At which order in the interaction does each density-matrix bound fail? Phosphinoacetylene (H₂PCCH) with C1–C2 at 2.1 Å, (6e, 6o)

The model geometry is Cs, with these bond lengths in Å: C1–C2 1.22; C2–P 1.77; C1–H1 1.07; P–H2, P–H3 1.41. Angles: C2–C1–H1 180°, C1–C2–P 180°, H2–P–C2 99°, H2–P–H3 95°. From there C1–C2 is set to 2.1 Å, the pieces moving rigidly. H is the Coulomb Hamiltonian of 6 electrons in the 6 active orbitals of a ¹A′ CASSCF/cc-pVDZ solution, with 12 inner orbitals (10 a′, 2 a″) kept full. The orbitals listed are the canonical Hartree–Fock orbitals of this H. This finite model is defined by its integrals in double precision, and its lower bounds say nothing about the continuum.

Orbitals (Cs labels; main atomic weights):
1 (a′): σ(C1–C2); C1 2p 29%, C2 2p 28%, C1 2s 23%
2 (a″): C2 2p
3 (a′): C1 2p
4 (a′): σ*(C1–C2); C2 2p 30%, C1 2s 22%, C2 2s 21%
5 (a′): on C2; C2 2p 85%
6 (a″): C1 2p

The determinant Φ with occupations |222000⟩ lies at −417.7122 hartree. E is H's lowest singlet eigenvalue, in millihartree (mEh) from there, and −E will be called the correlation energy. Now let F be Φ's Fock operator and H(λ) = F + λ(H − F), with integrals again in double precision. E(λ) is its lowest singlet eigenvalue minus ⟨Φ|H(λ)|Φ⟩. How do the lower bounds on E(λ)/λ² depend on λ?

Energy bounds are rounded outwards (lower ones down, upper ones up). The gaps and percentages that follow come from the printed numbers.

⟨H⟩ is linear in the one- and two-electron density matrices (the moments), so its minimum under conditions that every state obeys is a lower bound, here certified in interval arithmetic. The minimizing moments are called the optimum. With annihilators a, occupations n = a†a and their total N, ⟨B†B⟩ ≥ 0 for any linear combination B of monomials aa (D), a†a† (Q) or a†a (G). For aaa (T1) or a†aa (T2), the three-electron terms cancel in ⟨B†B + BB†⟩ ≥ 0. The moments are spin-invariant, and obey the sum rules ⟨X(N − 6)⟩ = ⟨XS_z⟩ = 0 for X = 1 or a†a.

The orbital energies are −559, −330, −315, 88, 108, 117 mEh. As λ → 0, E/λ² tends to the MP2 energy. In it, moving electrons i,j → a,b gives −c(x² + y² − xy)/Δ, with the repulsion integrals x = (i,a|j,b) and y = (i,b|j,a), the rise Δ in orbital energies, and c = 1, 2 or 4 orderings of the indices. The largest terms are:
1,1 → 4,4: (1,4|1,4) = 149, so −149²/1294 = −17.2
1,3 → 4,5: (1,4|3,5) = 57 and (1,5|3,4) = 5, so −4×(57² + 5² − 57×5)/1070 = −11.2
1,2 → 4,6: (1,4|2,6) = 51 and (1,6|2,4) = 7, so −4×(51² + 7² − 51×7)/1094 = −8.4
2,3 → 5,6: (2,5|3,6) = 1 and (2,6|3,5) = 25, so −4×(1² + 25² − 1×25)/870 = −2.8
3,3 → 5,5: (3,5|3,5) = 37, so −37²/846 = −1.6
1,1 → 4,5: (1,4|1,5) = −31, so −2×31²/1314 = −1.5
3,3 → 4,4: (3,4|3,4) = 34, so −34²/806 = −1.4
From unrounded integrals, all terms add up to −51.09 (uncertified).

Bounds on E/λ², from above by the numerically exact full-CI state Ψ, with each gap as a share of that correlation energy. Pauli caps each spin orbital at one electron, and – was not solved. At λ = 2, the lowest state is no longer one that resembles Φ.
λ | weight of Φ | upper | D+Pauli | DQ | DG | DQG | DQG+T1 | DQG+T1+T2
1/32 | 0.99995 | −51.500 | −22792 (44156%) | −211.1 (310%) | −56.35 (9.4%) | −53.79 (4.4%) | −51.958 (0.89%) | –
1/16 | 0.99981 | −51.943 | −12031 (23062%) | −215.9 (316%) | −57.07 (9.9%) | −54.33 (4.6%) | −52.434 (0.95%) | –
1/8 | 0.9992 | −52.9483 | −6629 (12420%) | −229.8 (334%) | −58.78 (11%) | −55.56 (4.9%) | −53.529 (1.1%) | −52.9521 (0.0072%)
1/4 | 0.9964 | −55.4991 | −3897 (6922%) | −290 (423%) | −63.34 (14%) | −59.10 (6.5%) | −56.368 (1.6%) | −55.5255 (0.048%)
1/2 | 0.9770 | −64.128 | −2480 (3767%) | −931 (1352%) | −78.71 (23%) | −72.30 (13%) | −66.37 (3.5%) | −64.388 (0.41%)
1 | 0.065 | −239.73 | −1743 (627%) | −1520 (534%) | −259.68 (8.3%) | −253.87 (5.9%) | −246.48 (2.8%) | −242.41 (1.1%)
2 | 0.000 | −455.6730 | −1282 (181%) | −1139 (150%) | −486.7 (6.8%) | −458.32 (0.58%) | −455.929 (0.056%) | −455.7283 (0.012%)
−1/2 | 0.9870 | −49.4940 | −2712 (5379%) | −225.5 (356%) | −56.37 (14%) | −53.11 (7.3%) | −51.009 (3.1%) | −49.5799 (0.17%)
−1 | 0.760 | −75.237 | −1670 (2120%) | −361 (380%) | −111.0 (48%) | −108.3 (44%) | −94.54 (26%) | −76.405 (1.6%)
seconds at λ = 1 | – | – | 0.06 | 0.08 | 0.1 | 0.2 | 0.3 | 1.1

If a gap in E goes as λᵖ, then doubling λ multiplies the gap in E/λ² by 2ᵖ⁻².
conditions | λ | p
D+Pauli | 1/32 to 1/16 | 2 + log₂(11979.057/22740.5) = 1.1
DQ | 1/32 to 1/16 | 2 + log₂(163.957/159.6) = 2.0
DG | 1/32 to 1/16 | 2 + log₂(5.127/4.85) = 2.1
DQG | 1/32 to 1/16 | 2 + log₂(2.387/2.29) = 2.1
DQG+T1 | 1/32 to 1/16 | 2 + log₂(0.491/0.458) = 2.1
DQG+T1+T2 | 1/8 to 1/4 | 2 + log₂(0.0264/0.0038) = 4.8
To judge by these couplings: D+Pauli fails already at first order; DQ, DG, DQG and DQG+T1 get the second-order (MP2) term wrong; DQG+T1+T2 has an error that falls much faster than λ².

An eigenvalue is the least value of a condition's mean square over B with coefficients of norm 1. These are uncertified, like the moments below (– if above −10⁻⁵).
λ | 1/8 | 1/4 | 1/2 | 1 | 2 | −1/2 | −1
G at the DQ optimum | −0.028 | −0.17 | −1.4 | −2.0 | −2.0 | −0.31 | −1.3
T1 at the DQG optimum | −0.00008 | −0.00055 | −0.0040 | −0.041 | −0.027 | −0.0015 | −0.018
T2 at the DQG optimum | −0.00012 | −0.00076 | −0.0061 | −0.063 | −0.030 | −0.0020 | −0.060

At λ = 1/4, the DQ optimum violates G, for example on orbitals 1 [σ(C1–C2)], 2 [C2 2p], 3 [C1 2p], 4 [σ*(C1–C2)], 5 [on C2] and 6 [C1 2p]. Take B₁ = a†₅↑a₃↑, B₂ = a†₂↓a₆↓ and B₃ = a†₁↑a₄↑.
rounded mean of | Ψ | DQ
B₁†B₁ = n₃↑(1−n₅↑) = n₃↑ − n₃↑n₅↑ | 0.999 | 0.989
B₂†B₂ = (1−n₂↓)n₆↓ = n₆↓ − n₂↓n₆↓ | 0.001 | 0.011
B₃†B₃ = (1−n₁↑)n₄↑ = n₄↑ − n₁↑n₄↑ | 0.002 | 0.009
B₁†B₂ = a†₃↑a₅↑a†₂↓a₆↓ = −a†₂↓a†₃↑a₆↓a₅↑ | −0.009 | −0.115
B₁†B₃ = a†₃↑a₅↑a†₁↑a₄↑ = a†₁↑a†₃↑a₅↑a₄↑ | −0.012 | −0.093
B₂†B₃ = a†₆↓a₂↓a†₁↑a₄↑ = −a†₁↑a†₆↓a₄↑a₂↓ | 0.001 | 0.000
For B = B₁ + 4B₂ + 4B₃, the last column gives ⟨B†B⟩ = 0.989 + 16×0.011 + 16×0.009 − 8×0.115 − 8×0.093 + 32×0.000 = −0.355, against 0.911 in Ψ.

At λ = 1/4, the DQG optimum violates T1, for example on orbitals 2 [C2 2p], 5 [on C2] and 6 [C1 2p]. Take B₁ = a₆↑a₅↓a₅↑ and B₂ = a₆↑a₂↓a₂↑ (braces are anticommutators).
rounded mean of | Ψ | DQG
{B₁†, B₁} = n₅↑n₅↓n₆↑ + (1−n₅↑)(1−n₅↓)(1−n₆↑) = 1 − n₅↑ − n₅↓ − n₆↑ + n₅↑n₅↓ + n₅↑n₆↑ + n₅↓n₆↑ | 0.99806 | 0.99854
{B₂†, B₂} = n₂↑n₂↓n₆↑ + (1−n₂↑)(1−n₂↓)(1−n₆↑) | 0.00032 | 0.00005
{B₁†, B₂} = [n₆↑ + (1−n₆↑)]a†₅↑a†₅↓a₂↓a₂↑ = a†₅↑a†₅↓a₂↓a₂↑ | −0.00866 | −0.01423
In the last column the cross term's size exceeds the Cauchy–Schwarz limit √(0.99854×0.00005) = 0.00707. For B = B₁ + 46B₂, ⟨B†B + BB†⟩ = 0.99854 + 2116×0.00005 − 92×0.01423 = −0.20482, against 0.87846 in Ψ.

At λ = 1/4, the DQG optimum violates T2, for example on orbitals 2 [C2 2p], 5 [on C2] and 6 [C1 2p]. Take B₁ = a†₂↓a₆↑a₅↓ and B₂ = a†₅↑a₆↑a₂↑.
rounded mean of | Ψ | DQG
{B₁†, B₁} = (1−n₂↓)n₅↓n₆↑ + n₂↓(1−n₅↓)(1−n₆↑) = n₂↓ − n₂↓n₅↓ − n₂↓n₆↑ + n₅↓n₆↑ | 0.99807 | 0.99856
{B₂†, B₂} = n₂↑(1−n₅↑)n₆↑ + (1−n₂↑)n₅↑(1−n₆↑) | 0.00022 | −0.00003
{B₁†, B₂} = [n₆↑ + (1−n₆↑)]a†₅↑a†₅↓a₂↓a₂↑ = a†₅↑a†₅↓a₂↓a₂↑ | −0.00866 | −0.01423
The last column's −0.00003 for B₂ is already impossible, and the cross term makes it worse. For B = B₁ + 42B₂, ⟨B†B + BB†⟩ = 0.99856 − 1764×0.00003 − 84×0.01423 = −0.24968, against 0.65871 in Ψ.

At λ = 2, the DQ optimum violates G, for example on orbitals 2 [C2 2p], 3 [C1 2p], 5 [on C2] and 6 [C1 2p]. Take B₁ = a†₃↑a₅↑ and B₂ = a†₆↓a₂↓.
rounded mean of | Ψ | DQ
B₁†B₁ = (1−n₃↑)n₅↑ = n₅↑ − n₃↑n₅↑ | 0.905 | −0.063
B₂†B₂ = n₂↓(1−n₆↓) = n₂↓ − n₂↓n₆↓ | 0.041 | −0.110
B₁†B₂ = a†₅↑a₃↑a†₆↓a₂↓ = −a†₅↑a†₆↓a₃↑a₂↓ | −0.035 | 0.392
The last column's −0.110 for B₂ is already impossible, and the cross term makes it worse. For B = B₁ − B₂, ⟨B†B⟩ = −0.063 − 0.110 − 2×0.392 = −0.957, against 1.016 in Ψ.

At λ = −1, the DG optimum violates Q, for example on orbitals 1 [σ(C1–C2)], 4 [σ*(C1–C2)] and 5 [on C2]. Take B₁ = a†₄↑a†₄↓, B₂ = a†₅↑a†₅↓ and B₃ = a†₁↑a†₁↓.
rounded mean of | Ψ | DG
B₁†B₁ = (1−n₄↑)(1−n₄↓) = 1 − n₄↑ − n₄↓ + n₄↑n₄↓ | 0.8948 | 0.8436
B₂†B₂ = (1−n₅↑)(1−n₅↓) = 1 − n₅↑ − n₅↓ + n₅↑n₅↓ | 0.8234 | 0.7846
B₃†B₃ = (1−n₁↑)(1−n₁↓) = 1 − n₁↑ − n₁↓ + n₁↑n₁↓ | 0.0165 | 0.0234
B₁†B₂ = a₄↓a₄↑a†₅↑a†₅↓ = a†₅↑a†₅↓a₄↓a₄↑ | 0.0097 | 0.0240
B₁†B₃ = a₄↓a₄↑a†₁↑a†₁↓ = a†₁↑a†₁↓a₄↓a₄↑ | 0.1038 | 0.1413
B₂†B₃ = a₅↓a₅↑a†₁↑a†₁↓ = a†₁↑a†₁↓a₅↓a₅↑ | 0.0196 | 0.0609
For B = 2B₁ + B₂ − 10B₃, the last column gives ⟨B†B⟩ = 4×0.8436 + 0.7846 + 100×0.0234 + 4×0.0240 − 40×0.1413 − 20×0.0609 = −0.2750, against 1.5474 in Ψ.

The DQ gap is 64 times the DG gap with repulsion (λ = 1), and 8.0 times it with attraction (λ = −1).